Lowest level of a polyomino of 15 squares with free and hard walls

· · A · · ·
· B C D · ·
· E F G H I
J K L M · ·
· N O · · ·

In the union of these 15 unit squares, a particle has the energy ∫|∇ψ|² + ∮αψ², so that ∂ψ/∂n + αψ = 0 on the boundary. Here α = ∞ (hard, ψ = 0) along the top of J, the right of D and the bottom of HI; and α = 0 (free, or Neumann) on every other wall. Bound the lowest eigenvalue λ, in the continuum. Where is the coarse lower bound's slack?

Bounds are rounded outwards (lower ones down, upper ones up). Gaps come from the printed bounds.

Along a straight run of squares, the energy per unit probability is at least the lowest level of an interval with the same length and end coefficients.

direction | runs | length | α at the ends | level ≥
along x | A | 1 | 0, 0 | 0
along x | BCD | 3 | 0, ∞ | 0.274
along x | EFGHI | 5 | 0, 0 | 0
along x | JKLM | 4 | 0, 0 | 0
along x | NO | 2 | 0, 0 | 0
along y | ACFLO | 5 | 0, 0 | 0
along y | BEKN | 4 | 0, 0 | 0
along y | DGM | 3 | 0, 0 | 0
along y | H, I, J | 1 | 0, ∞ | 2.467

No square's two runs are cheaper than A's, so slicing gives only λ ≥ 0.

From above, try a piecewise bilinear ψ with these corner values:

 ·  · 19 20  ·  ·  ·
 · 18 18 14  0  ·  ·
 · 15 14 10  0  0  0
 0  0 12 10  0  0  0
 3  9 13 12  9  ·  ·
 · 14 14 15  ·  ·  ·

Summed over A to O, ∫|∇ψ|² = (112 + 76 + 192 + 904 + 784 + 64 + 600 + 0 + 0 + 306 + 598 + 28 + 484 + 94 + 28)/6 = 2135/3 and ∫ψ² = (11392 + 9544 + 7152 + 1744 + 4132 + 4792 + 1200 + 0 + 0 + 468 + 2884 + 4984 + 2392 + 5668 + 6574)/36 = 31463/18. So λ ≤ 12810/31463 ≤ 0.4072.

Hersch's method gives each shared edge its own number p, and adds p∫ψ² over that edge to the energy on one side and −p∫ψ² on the other, which changes nothing in total. Each square then separates into intervals with these Robin coefficients at their ends (α at walls), and λ is at least the lowest square's level. The table gives each interval's two coefficients and its ground state, with rounded constants and coordinates measured within the square, and adds up the exact levels, each rounded down.

square | x ends: ground state | y ends: ground state | level ≥
A | (0, 0): 1 | (0.21, 0): cos(0.443(1−y)) | 0.196
B | (0, 0.12): cos(0.340x) | (0.09, 0): cos(0.296(1−y)) | 0.115 + 0.087 = 0.202
C | (−0.12, 0.76): cos(0.671x + 0.18) | (−0.03, −0.21): cosh(0.504y − 0.060) | 0.449 − 0.254 = 0.195
D | (−0.76, ∞): sin(0.828(1−x)) | (−0.42, 0): cosh(0.697(1−y)) | 0.686 − 0.486 = 0.200
E | (0, 0.04): cos(0.199x) | (0.29, −0.09): cos(0.404y − 0.62) | 0.039 + 0.162 = 0.201
F | (−0.04, 0.36): cos(0.525x + 0.076) | (−0.1, 0.03): cosh(0.273(1−y) + 0.11) | 0.275 − 0.075 = 0.200
G | (−0.36, 1.5): sin(0.657(1−x) + 0.41) | (−0.46, 0.42): cosh(0.486(1−y) + 1.3) | 0.431 − 0.237 = 0.194
H | (−1.5, 1.36): cosh(1.51(1−x) + 1.5) | (∞, 0): sin(πy/2) | −2.273 + 2.467 = 0.194
I | (−1.36, 0): cosh(1.50(1−x)) | (∞, 0): sin(πy/2) | −2.256 + 2.467 = 0.211
J | (0, −1.36): cosh(1.50x) | (0, ∞): cos(πy/2) | −2.256 + 2.467 = 0.211
K | (1.36, −0.05): cos(0.921x − 0.98) | (−0.33, −0.29): cosh(0.809(1−y) − 0.38) | 0.848 − 0.654 = 0.194
L | (0.05, 0.19): cos(0.480x − 0.10) | (−0.12, 0.1): cosh(0.179(1−y) + 0.63) | 0.230 − 0.033 = 0.197
M | (−0.19, 0): cosh(0.450(1−x)) | (0, 0.46): cos(0.630y) | −0.203 + 0.397 = 0.194
N | (0, −0.09): cosh(0.305x) | (0, 0.33): cos(0.545y) | −0.093 + 0.296 = 0.203
O | (0.09, 0): cos(0.296(1−x)) | (0, 0.12): cos(0.340y) | 0.087 + 0.115 = 0.202

Hence λ ≥ 0.194, set by G, H, K and M. Subdividing tightens this. Each row below uses the optimal p on its grid for the lower bound, and Rayleigh–Ritz with piecewise biquadratic functions for the upper one. Graded parts grow as 1:3:5:… from both ends.

parts per side | numbers p | functions | lower | upper | gap/upper | time
1 | 19 | 72 | 0.199 | 0.322 | 38% | 10 ms
2 equal | 98 | 266 | 0.224 | 0.305 | 27% | 30 ms
4 graded | 436 | 1014 | 0.251 | 0.288 | 13% | 70 ms
8 graded | 1832 | 3950 | 0.266 | 0.282 | 5.7% | 0.2 s
16 graded | 7504 | 15582 | 0.2728 | 0.2792 | 2.3% | 1.1 s

With undivided squares, the best p makes all 15 levels equal, and their Lagrange multipliers act as probabilities. On the best trial state the 15 inequalities have a total slack of 0.2792 − 0.199 ≈ 0.080. The shares, uncertified, are:

square | multiplier | trial probability | slack
A | 10.7% | 13.2% | 2.4%
O | 11.3% | 12.2% | 0.9%
B | 11.4% | 12.0% | 0.6%
N | 9.9% | 10.6% | 2.3%
C | 8.1% | 9.1% | 1.5%
L | 9.5% | 9.0% | 0.9%
E | 9.4% | 8.1% | 24.4%
F | 8.0% | 7.8% | 1.5%
K | 7.0% | 6.3% | 17.8%
M | 7.6% | 5.7% | 16.2%
G | 3.7% | 2.8% | 14.1%
D | 1.8% | 2.1% | 3.5%
J | 1.2% | 1.0% | 7.3%
H | 0.4% | 0.1% | 6.6%
I | <0.1% | <0.1% | <0.1%